Six neutrons in the 0i13/2 shell with a Gaussian force: bounds on the lowest I = 4 level

Six neutrons occupy one j = 13/2 orbit, a finite basis of 14 states, as in the simplest model of ¹⁸⁸Pb on a ¹⁸²Pb core. In MeV,
H = −2 n₀ − 1.74 n₂ − 1.31 n₄ − 0.91 n₆ − 0.63 n₈ − 0.43 n₁₀ − 0.24 n₁₂,
where n_J counts the pairs of angular momentum J = 0, 2, …, 12. The pair energies come, scaled and rounded, from an attraction ∝ exp(−r²/μ²) that acts only in even partial waves, with μ = 2 in units of the oscillator length. Bound E, the lowest of the eleven levels with total spin I = 4.

Bounds are rounded outwards (lower ones down, upper ones up), and the certificate's collected terms down. Gaps and percentages come from the printed numbers.

⟨H⟩ depends only on the mean n_J ≥ 0, so minimizing it under any conditions that every state obeys bounds E from below. There are 6·5/2 = 15 pairs, so E ≥ 15·(−2) = −30. Written as a sum over pairs, I² fixes X = 6 n₂ + 20 n₄ + 42 n₆ + 72 n₈ + 110 n₁₀ + 156 n₁₂ at I(I + 1) + 6·4·j(j + 1) = 20 + 1170 = 1190. These sum rules give −16.58, at n₀ = 575/78 and n₁₂ = 595/78.

The square of the rank-k multipole operator (k = 2, …, 13) can't be negative. Recoupled into pairs, it is G_k = 6 + 2 Σ R_k(J) n_J ≥ 0, with R_k(J) = −14{13/2 13/2 J; 13/2 13/2 k} (a 6j symbol). With v particles unpaired (the seniority), the quasi-spin Casimir gives n₀ = (6 − v)(10 − v)/28. The levels divide into 1 with v = 2, 4 with v = 4 and 6 with v = 6, so n₀ ≤ 8/7.

Of these 13 inequalities the minimum violates seven. Each step imposes the violated one that raises the bound most. Only the closest runners-up are named, and bounds come from the unrounded minima.
1. G₃ = 6 − (48620 n₀ + 31603 n₂ + 2105 n₄ − 19994 n₆ − 16654 n₈ + 10725 n₁₀ + 17303 n₁₂)/24310 is −14.2 there. Imposing G₃ ≥ 0 gives E ≥ −13.05, at n₀ ≈ 3.188, n₆ ≈ 5.725 and n₁₂ ≈ 6.087. In its place, G₁₃ (which was −8.7) would give −13.49, G₅ (which was −15) would give −14.48 and n₀ ≤ 8/7 would give −15.33.
2. G₅ = 6 − (184756 n₀ + 39083 n₂ − 81415 n₄ − 2886 n₆ + 64614 n₈ − 60159 n₁₀ + 73931 n₁₂)/92378 is −5.07 there. Imposing G₅ ≥ 0 gives E ≥ −12.95, at n₀ ≈ 2.00, n₄ ≈ 3.33, n₆ ≈ 3.37 and n₁₂ ≈ 6.29. In its place, G₁₃ (which was −0.88) would give −12.97, n₀ ≤ 8/7 would give −12.97 and G₇ (which was −5.1) would give −12.98.
3. G₄ = 6 + (7956 n₀ + 3519 n₂ − 2263 n₄ − 3006 n₆ + 1494 n₈ + 2349 n₁₀ − 3861 n₁₂)/3978 is −0.546 there. Imposing G₄ ≥ 0 gives E ≥ −12.93, at n₀ ≈ 1.96, n₄ ≈ 3.57, n₆ ≈ 2.75, n₈ ≈ 0.531 and n₁₂ ≈ 6.18. In its place, n₀ ≤ 8/7 would give −12.94.
4. Imposing n₀ ≤ 8/7 gives E ≥ −12.92, at n₀ = 8/7, n₂ ≈ 1.60, n₄ ≈ 2.37, n₆ ≈ 3.29, n₈ ≈ 0.396 and n₁₂ ≈ 6.19.
Now all 13 hold. For a certificate, subtract the conditions with rounded multipliers, collect terms, and give all 15 pairs the lowest coefficient:
H ≥ H − 0.255 G₃ − 0.0425 G₅ − 0.0485 G₄ − 0.0105 (8/7 − n₀) − 0.00971 (X − 1190)
≥ 9.4669 − 1.4915 n₀ − 1.4917 n₂ − 1.4920 n₄ − 1.4923 n₆ − 1.4924 n₈ − 1.4420 n₁₀ − 1.4922 n₁₂
≥ 9.4669 − 15·1.4924 ≥ −12.92.
Leaving out one group at a time, the linear program falls to −15.33 without the odd-rank G_k, to −12.94 without the even-rank G_k and to −12.93 without seniority.

Trial states in this sector bound E from above. The one of seniority 2, with n_J ≈ 1.14, 0.98, 1.59, 1.62, 2.95, 3.83, 2.89, gives E ≤ −11.74. One of greatest G₂, with n_J ≈ 0.36, 1.98, 2.31, 2.26, 1.65, 1.89, 4.55, gives E ≤ −12.18. The best I = 4 vector in 134 determinants (20 ms), with n_J ≈ 0.41, 2.12, 2.05, 2.14, 1.79, 2.06, 4.43, gives E ≤ −12.22. The best vector's excess of 0.70 MeV over −12.92 comes from the certificate's terms (multiplier times value in the unrounded state), led by 0.255·1.17 for G₃ (43%), 0.0485·3.50 for G₄ (24%), 0.0425·2.70 for G₅ (16%) and 0.0504·2.06 for n₁₀ (15%).

For O of the form a†a†a† (T1) or a†a†a (T2), the three-body terms of O†O + OO† ≥ 0 cancel, which leaves 34 matrix conditions on the n_J, of size ≤ 7. Step 4 violates 18, above all T2 at rank 7/2. That one implies −3 n₀ + 33 n₂ + 44 n₄ + 10 n₆ + 17 n₈ + 133 n₁₀ − 85 n₁₂ ≥ 0, where step 4 has −333, and this cut alone gives −12.63. With all 34, a minimum (uncertified) has n_J ≈ 1.14, 1.34, 2.21, 2.11, 1.69, 1.89, 4.61.
conditions | E ≥ | gap | time
sum rules | −16.58 | 188% | <1 ms
linear program | −12.92 | 30% | 2 ms
+ T1 | −12.64 | 18% | 20 ms
+ T2 | −12.43 | 9.1% | 30 ms
Gaps to the upper bound are shares of the 2.32 MeV of binding below −9.90, the mean energy of all states. So −12.43 ≤ E ≤ −12.22 MeV, with the lower bound from the T2 row, whose own certificate isn't printed.

Nearby spins have these numbers of levels, two lower bounds and upper bound.
I | levels | linear program | + T1, T2 | E ≤
0 | 4 | −13.12 | −12.68 | −12.65
1 | 1 | −13.08 | −12.45 | −10.80
2 | 7 | −13.05 | −12.55 | −12.45
3 | 5 | −12.99 | −12.43 | −11.76
4 | 11 | −12.92 | −12.43 | −12.22
5 | 7 | −12.81 | −12.27 | −11.62
6 | 13 | −12.71 | −12.23 | −11.96
7 | 9 | −12.56 | −12.04 | −11.47
The ground state lies at or below −12.65. Run on all 24 possible spins, listed or not, the linear program leaves I ≤ 6 for it, the least bound among the rest being −12.56 at I = 7. Adding T1 and T2 proves that I = 0, the least bound among the rest being −12.55 at I = 2.